Periodic minorants for the fluxonium potential 2φ² − 6 cos φ + 0.6 cos 2φ

A Josephson junction shunted by an inductor, at zero flux, has H = 4n² + V in units of its charging energy, with V = 2φ² − 6 cos φ + 0.6 cos 2φ. Here n = −i d/dφ, and φ runs over the whole line. Bound the two lowest levels, E₀ and E₁.

Bounds, including those on π² and E₁ − E₀, are rounded outwards (lower ones down, upper ones up). Gaps come from the printed numbers.

Replacing the cosines by −6.6 leaves an oscillator of frequency √32, so E₀ ≥ −3.78 and E₁ ≥ 1.88. To do better, take a whole number M, put z = cos(φ/M), and keep the first J of the positive terms in φ² = M²[2(1 − z) + (1/3)(1 − z)² + (4/45)(1 − z)³ + …], for |φ| ≤ πM. Neumann cuts at ±πM only lower the levels, so in each parity the lesser of the inner level and the least V outside is a lower bound. With M = 2, V > 71.8 outside, as π² > 9.8, and J = 1 gives V ≥ 4.8z⁴ − 16.8z² − 16z + 22.6 inside. The inner problem's lowest even and odd states ψ have the sign of a factor G, so μₜ = ∫zᵗGψ dφ are moments of a positive measure (Handy and Bessis). Write (H − E)Gh(z) = GR, with primes for d/dz. Then ∫GRψ dφ = 0 is their recursion.
For E₀, with G = 1 and μ₀ = 1:
  R = (z² − 1)h″ + zh′ + (4.8z⁴ − 16.8z² − 16z + 22.6 − E)h
  4.8μₜ₊₄ − 16.8μₜ₊₂ − 16μₜ₊₁ + [0.2(5t² + 113) − E]μₜ − t(t − 1)μₜ₋₂ = 0
  μ₄ = (−113 + 5E + 80μ₁ + 84μ₂)/24
  μ₅ = (−118μ₁ + 5Eμ₁ + 80μ₂ + 84μ₃)/24
  μ₆ = (−771 + 35E + 560μ₁ + 322μ₂ + 10Eμ₂ + 160μ₃)/48
At E = −1.64,
  h = z⁴ − z³ + 0.7z² − 0.18z + 0.069
  h′ = 4z³ − 3z² + 1.4z − 0.18
  h″ = 12z² − 6z + 1.4
  R = 4.8z⁸ − 4.8z⁷ − 13.44z⁶ − 0.064z⁵ + 44.8112z⁴ − 41.416z³ + 9.4888z² + 0.3528z + 0.27256
R is positive for −1 < z < 1. As h > 0 too, the local energy E + R/h exceeds E, and E₀ > −1.64 (Barta).
For E₁, with G = sin(φ/4) and μ₀ = 1:
  R = (z² − 1)h″ + (2z + 1)h′ + (4.8z⁴ − 16.8z² − 16z + 22.85 − E)h
  4.8μₜ₊₄ − 16.8μₜ₊₂ − 16μₜ₊₁ + [0.05(20t² + 20t + 457) − E]μₜ + tμₜ₋₁ − t(t − 1)μₜ₋₂ = 0
  μ₄ = (−457 + 20E + 320μ₁ + 336μ₂)/96
  μ₅ = (−20 − 497μ₁ + 20Eμ₁ + 320μ₂ + 336μ₃)/96
  μ₆ = (−3119 + 140E + 2160μ₁ + 1198μ₂ + 40Eμ₂ + 640μ₃)/192
At E = 6.24,
  h = z⁶ + 0.5z⁵ + z⁴ + 0.9z³ + 0.74z² + 0.235z + 0.0795
  h′ = 6z⁵ + 2.5z⁴ + 4z³ + 2.7z² + 1.48z + 0.235
  h″ = 30z⁴ + 10z³ + 12z² + 5.4z + 1.48
  R = 4.8z¹⁰ + 2.4z⁹ − 12z⁸ − 20.08z⁷ + 37.362z⁶ − 0.687z⁵ − 17.3404z⁴ + 3.961z³ + 2.3358z² − 0.81865z + 0.075495
R is positive for −1 < z < 1, with minimum 0.0075 at z ≈ 0.990. Also h > 0, so E₁ > 6.24.

The table has the best bounds found for other M and J too, each with an exactly checked h. Diagonalization guides the choice of M, E and the highest moment, and the times leave out the lower orders run first. The gap is from E₀'s lower bound to its best upper bound, which is given below, relative to E₁ − E₀ ≈ 7.89.

M | J | highest moment in either parity | E₀ ≥ | E₁ ≥ | gap | seconds
2 | 1 | 16 | −1.485 | 6.26 | 0.0041 | 0.3
2 | 2 | 16 | −1.4553 | 6.417 | 3.4×10⁻⁴ | 0.3
3 | 1 | 20 | −1.468 | 6.361 | 0.0019 | 0.4
3 | 3 | 24 | −1.452653 | 6.43586 | 4.4×10⁻⁶ | 0.6
4 | 4 | 32 | −1.45261895 | 6.4361841 | 4.3×10⁻⁸ | 1
5 | 8 | 32 | −1.45261896 | 6.4361862 | 4.4×10⁻⁸ | 2

For M = 3 and J = 3 the potential is 19.2z⁶ − 28.8z⁴ − 25.6z³ + 21.6z² − 34.8z + 43. Moments up to z⁸, z¹², z¹⁶, z²⁰ and z²⁴ give E₀ ≥ −2.8, −1.468, −1.4537, −1.452659 and −1.452653.

From above, a Gaussian of variance v, and φ times it, have the energies
  1/v + 2v − 6 exp(−0.5v) + 0.6 exp(−2v)
  3/v + 6v − 6(1 − v) exp(−0.5v) + 0.6(1 − 4v) exp(−2v)

oscillator states of each parity | v | E₀ ≤ | E₁ ≤
1 | 0.5 | −1.45207 | 6.4429
4 | 0.5 | −1.4526173 | 6.4361911
12 | 0.5 | −1.45261861 | 6.4361883
45 | 0.3 | −1.45261861 | 6.4361883

So the best bounds put the transition energy E₁ − E₀ in [7.88880481, 7.88880725].